The scattering parameter of the finite-range potential r²(1 − r²) in two dimensions, |m| = 1, bounded by its Born series

In the continuum in two dimensions, H = −∇² + g v(r) (ħ = 1, mass ½), with v(r) = r²(1 − r²) for r < 1 and v = 0 beyond. At zero energy and |m| = 1 the radial function R approaches r − a/r. How tightly do N Born terms confine a at g = 100 and g = −18, and what changes with |m| = 2?

Bounds are rounded outwards (lower ones down, upper ones up), as is the limit on the eigenvalues x, but coefficients in formulas go to the nearest. Percentages, except shares of μ, come from the printed numbers.

Expand R/r = Σ(−g)ⁿfₙ from the free solution f₀ = 1. Later orders are bounded and solve −fₙ₊₁″ − 3fₙ₊₁′/r = v fₙ with fₙ₊₁′(1) = −2fₙ₊₁(1). Then a = m₀g − m₁g² + m₂g³ − …, with mₙ = fₙ₊₁(1).

v f₀ = r² − r⁴
f₁ = 1/24 − r⁴/24 + r⁶/48
m₀ = 1/48 ≈ 0.02083333
v f₁ = r²/24 − r⁴/24 − r⁶/24 + r⁸/16 − r¹⁰/48
f₂ = 1/720 − r⁴/576 + r⁶/1152 + r⁸/1920 − r¹⁰/1920 + r¹²/8064
m₁ = 13/20160 ≈ 0.0006448413
v f₂ = r²/720 − r⁴/720 − r⁶/576 + r⁸/384 − r¹⁰/2880 − r¹²/960 + 13r¹⁴/20160 − r¹⁶/8064
f₃ = 37/829440 − r⁴/17280 + r⁶/34560 + r⁸/46080 − r¹⁰/46080 + r¹²/483840 + r¹⁴/215040 − 13r¹⁶/5806080 + r¹⁸/2903040
m₂ = 17/829440 ≈ 0.00002049576
m₃ = 9301/14233190400, m₄ ≈ 2.084346×10⁻⁸, m₅ ≈ 6.648699×10⁻¹⁰

These are moments of a positive measure μ on the eigenvalues x of the Birman–Schwinger kernel K = √v (−∇²)⁻¹ √v, and a = ∫ g dμ/(1 + gx). Here Tr K = 1/24 ≈ 0.041667, which exceeds each x, so 0 < x < 1/24. For g > −24, Jensen's inequality for dμ shows that (g/48)/(1 + 13g/420) is below a for repulsion and above it for attraction. For x dμ it gives a ≤ g/48 − (13g²/20160)/(1 + 119g/3744). For (1 − 24x)dμ, whose mean is (m₁ − 24m₂)/(m₀ − 24m₁) = 37/1296, it gives a ≥ (81g/4760)/(1 + 37g/1296) + (109g/28560)/(1 + g/24). With m₀m₂ − m₁² = 109/9754214400, m₀m₃ − m₁m₂ ≈ 3.9750×10⁻¹⁰ and m₁m₃ − m₂² ≈ 1.3101×10⁻¹², the two-point Gauss rule sharpens the first formula to (g/48 + 0.0000962388g²)/(1 + 13307g/374088 + 2429g²/20718720). Decimals are shown rounded, while these formulas, the Born sums and the bounds use unrounded ones. The tables use such rules for N moments, fixing nodes at the ends of the range as needed (Radau, Lobatto), and gaps are relative to a as found by direct integration.

At g = 100 the series diverges, its radius being below m₀/m₁ ≈ 32.31:
N | Born sum | lower | upper | gap
1 | 2.083 | 0.403 | 2.09 | 317%
2 | −4.365 | 0.508 | 0.836 | 62%
3 | 16.13 | 0.515 | 0.5401 | 4.7%
4 | −49.22 | 0.53158 | 0.5378 | 1.2%
5 | 159.2 | 0.53164 | 0.531902 | 0.049%
6 | −505.7 | 0.53186521 | 0.531894 | 0.0054%
Direct integration (uncertified) gives 0.53186621, so the upper bound has 95% of the slack at N = 4. The hard sphere's a ≤ 1 beats the upper bound up to N = 1.

At g = −18 the sector has no bound state, since 18 < 24:
N | Born sum | lower | upper | gap
1 | −0.3750 | −1.500 | −0.375 | 130%
2 | −0.5839 | −1.211 | −0.846 | 42%
3 | −0.7035 | −0.905 | −0.8632 | 4.8%
4 | −0.7721 | −0.8679 | −0.864535 | 0.39%
5 | −0.8114 | −0.864588 | −0.86454901 | 0.0045%
Direct integration (uncertified) gives −0.86454934, so the four-term sum misses by 11% and the Gauss rule by 0.0017%.

With |m| = 2, R approaches r² − a/r², R/r² = Σ(−g)ⁿfₙ, f₀ = 1 and −fₙ₊₁″ − 5fₙ₊₁′/r = v fₙ with fₙ₊₁′(1) = −4fₙ₊₁(1):
v f₀ = r² − r⁴
f₁ = 1/48 − r⁴/32 + r⁶/60
m₀ = 1/160 = 0.00625
v f₁ = r²/48 − r⁴/48 − r⁶/32 + 23r⁸/480 − r¹⁰/60
f₂ = 71/230400 − r⁴/1536 + r⁶/2880 + r⁸/3072 − 23r¹⁰/67200 + r¹²/11520
m₁ = 1/13440 ≈ 0.00007440476
v f₂ = 71r²/230400 − 71r⁴/230400 − r⁶/1536 + 23r⁸/23040 − r¹⁰/46080 − 359r¹²/537600 + 173r¹⁴/403200 − r¹⁶/11520
f₃ = 211/50803200 − 71r⁴/7372800 + 71r⁶/13824000 + r⁸/147456 − 23r¹⁰/3225600 + r¹²/8847360 + 359r¹⁴/135475200 − 173r¹⁶/129024000 + r¹⁸/4561920
m₂ = 16211/17031168000 ≈ 9.518431×10⁻⁷
m₃ ≈ 1.234595×10⁻⁸
Now Tr K = 1/48 ≈ 0.020833 and Tr K² = 7/38400 ≈ 0.00018229, so 0 < x < 1/74. For g > −74, 0.00122918g/(1 + 33793g/6336000) + 0.00502082g/(1 + g/74) ≤ a ≤ g/160 − (g²/13440)/(1 + 16211g/1267200). At g = 100 that is 0.2936 ≤ a ≤ 0.2986, around the integrated 0.296038, a gap of 1.7% instead of 4.7%. The Gauss rule (g/160 + 0.0000215594g²)/(1 + 37735g/2457624 + 0.0000304939g²) gives a ≥ 0.295945. Numerically, the largest x is 1/76.79 instead of 1/31.35, and its share of μ 89% instead of 97%.